Building the Kantorovich potential of six electrons on 12 sites of a honeycomb lattice

A finite lattice model has six electrons, at most one per site. Along two unit vectors at 60°, the sites are A (0,0), B (1,0), C (3,0), D (1,1), E (2,1), F (0,2), G (2,2), H (3,2), J (1,3), K (3,3), L (1,4), M (2,4):

  A B   C
     D E
    F   G H
       J   K
        L M

The screened pair energy 120 exp(−r/3)/r is rounded to w = 86, 39, 31, 19, 15, 11, 10, 8, 6, 6, 4, 4 at squared distances r² = 1, 3, 4, 7, 9, 12, 13, 16, 19, 21, 27, 28. The mean occupations are ρ = A 0.6, B 0.3, C 0.25, D 0.9, E 0.35, F 0.3, G 0.55, H 0.45, J 0.65, K 0.5, L 0.9, M 0.25. A plan is a mixture of configurations (lists of occupied sites) with these means, and V is the least mean repulsion of any plan. No quantum state with these occupations has less.

The pair energies are
   B  C  D  E  F  G  H  J  K  L  M
A 86 15 39 19 31 11  6 10  4  6  4
B    31 86 39 39 19 11 15  6  8  6
C       39 86 19 39 31 19 15 11 10
D          86 86 39 19 31 11 15 10
E             39 86 39 39 19 19 15
F                31 15 39 10 19 11
G                   86 86 39 39 31
H                      39 86 31 39
J                         31 86 39
K                            39 86
L                               86

Given any potential u on the sites, call a configuration's repulsion minus its sum of u its net energy. If c is the lowest of the 924 net energies, averaging gives V ≥ c + Σ u_i ρ_i. Start from the potential of ρ less the one unit of charge nearest the site (its own first), rounded: u = A 75, B 139, C 111, D 178, E 198, F 140, G 215, H 156, J 206, K 121, L 158, M 140. The lowest is BEFHJM, with c = 424 − 139 − 198 − 140 − 156 − 206 − 140 = −555, so V ≥ −555 + 946 = 391.

If every lowest configuration has at most k electrons in a set S, but ρ(S) > k, raising u on S by δ gains δ(ρ(S) − k), until a fuller configuration ties. Each step scans many sets for an S with a large gain. It lists the configurations that are lowest, then one that ties with them soonest and its present net energy.
1. S = DGHJKL has ρ = 3.95 but gets 2 from BEFHJM. ACDGKL has 4 there, at 361 − 75 − 111 − 178 − 215 − 121 − 158 = −497, so δ = 58/2 = 29. Now u = (75, 139, 111, 207, 198, 140, 244, 185, 235, 150, 187, 140), c = −613, V ≥ 447.55.
2. S = DFLM has ρ = 2.35 but gets 2 from ACDGKL, BEFHJM. CDFGKL has 3 there, at 451 − 111 − 207 − 140 − 244 − 150 − 187 = −588, so δ = 25. Now u = (75, 139, 111, 232, 198, 165, 244, 185, 235, 150, 212, 165), c = −663, V ≥ 456.3.
3. S = DEHL has ρ = 2.6 but gets 2 from ACDGKL, BEFHJM, CDFGKL. ADEHJL has 4 there, at 484 − 75 − 232 − 198 − 185 − 235 − 212 = −653, so δ = 10/2 = 5. Now u = (75, 139, 111, 237, 203, 165, 244, 190, 235, 150, 217, 165), c = −673, V ≥ 459.3.
4. S = ABDFLM has ρ = 3.25 but gets 3 from ACDGKL, ADEHJL, BEFHJM, CDFGKL. ADFGKL has 4 there, at 419 − 75 − 237 − 165 − 244 − 150 − 217 = −669, so δ = 4. Now u = (79, 143, 111, 241, 203, 169, 244, 190, 235, 150, 221, 169), c = −685, V ≥ 460.3.
5. S = ABCDFJLM has ρ = 4.15 but gets 4 from ACDGKL, ADEHJL, ADFGKL, BEFHJM, CDFGKL. ACDHJL has 5 there, at 397 − 79 − 111 − 241 − 190 − 235 − 221 = −680, so δ = 5. Now u = (84, 148, 116, 246, 203, 174, 244, 190, 240, 150, 226, 174), c = −705, V ≥ 461.05.
6. S = ABCDEFGJLM has ρ = 5.05 but gets 5 from ACDGKL, ACDHJL, ADEHJL, ADFGKL, BEFHJM, CDFGKL. ACDGLM has 6 there, at 394 − 84 − 116 − 246 − 244 − 226 − 174 = −696, so δ = 9. Now u = (93, 157, 125, 255, 212, 183, 253, 190, 249, 150, 235, 183), c = −750, V ≥ 461.5.
7. S = DJKM has ρ = 2.3 but gets 2 from ACDGKL, ACDGLM, ACDHJL, ADEHJL, ADFGKL, BEFHJM, CDFGKL. ADGJKL has 3 there, at 486 − 93 − 255 − 253 − 249 − 150 − 235 = −749, so δ = 1. Now u = (93, 157, 125, 256, 212, 183, 253, 190, 250, 151, 235, 184), c = −752, V ≥ 461.8.
8. S = DHKM has ρ = 2.1 but gets 2 from ACDGKL, ACDGLM, ACDHJL, ADEHJL, ADFGKL, ADGJKL, BDGJKL, BEFHJM, CDFGKL. ADEHJM has 3 there, at 434 − 93 − 256 − 212 − 190 − 250 − 184 = −751, so δ = 1. Now u = (93, 157, 125, 257, 212, 183, 253, 191, 250, 152, 235, 185), c = −754, V ≥ 461.9.

The lowest configurations can now be mixed into ρ, and such a plan attains the bound:
probability | configuration | repulsion | sum of u
0.25 | ADEHJL | 484 | 1238
0.1 | ACDGKL | 361 | 1115
0.1 | ADFGKL | 419 | 1173
0.1 | ADGJKL | 486 | 1240
0.1 | BDGJKL | 550 | 1304
0.1 | BDHJLM | 521 | 1275
0.1 | BEFHJM | 424 | 1178
0.1 | CDFGKL | 451 | 1205
0.05 | ACDGLM | 394 | 1148
Hence V = 0.25·484 + 0.1·361 + 0.1·419 + 0.1·486 + 0.1·550 + 0.1·521 + 0.1·424 + 0.1·451 + 0.05·394 = 461.9, which is 111.17 below the mean field, Σ_{i<j} w_ij ρ_i ρ_j = 573.07. Relative to that 111.17, the gap was 64% initially, 5.0% after step 2, 1.4% after step 4, 0.36% after step 6 and 0.090% after step 7.

An error in the potential leaves the bound valid, at this price:
change | a lowest configuration | change in c | change in Σ u_i ρ_i | loss
u_D + 5 | ACDGKL | −5 | 4.5 | 0.5
u_D − 5 | BEFHJM | 0 | −4.5 | 4.5
u_A + 5 | ACDGKL | −5 | 3 | 2
u_A − 5 | BDGJKL | 0 | −3 | 3
u_H + 5 | ACDHJL | −5 | 2.25 | 2.75
u_H − 5 | ACDGKL | 0 | −2.25 | 2.25
u_F + 5 | ADFGKL | −5 | 1.5 | 3.5
u_F − 5 | ACDGKL | 0 | −1.5 | 1.5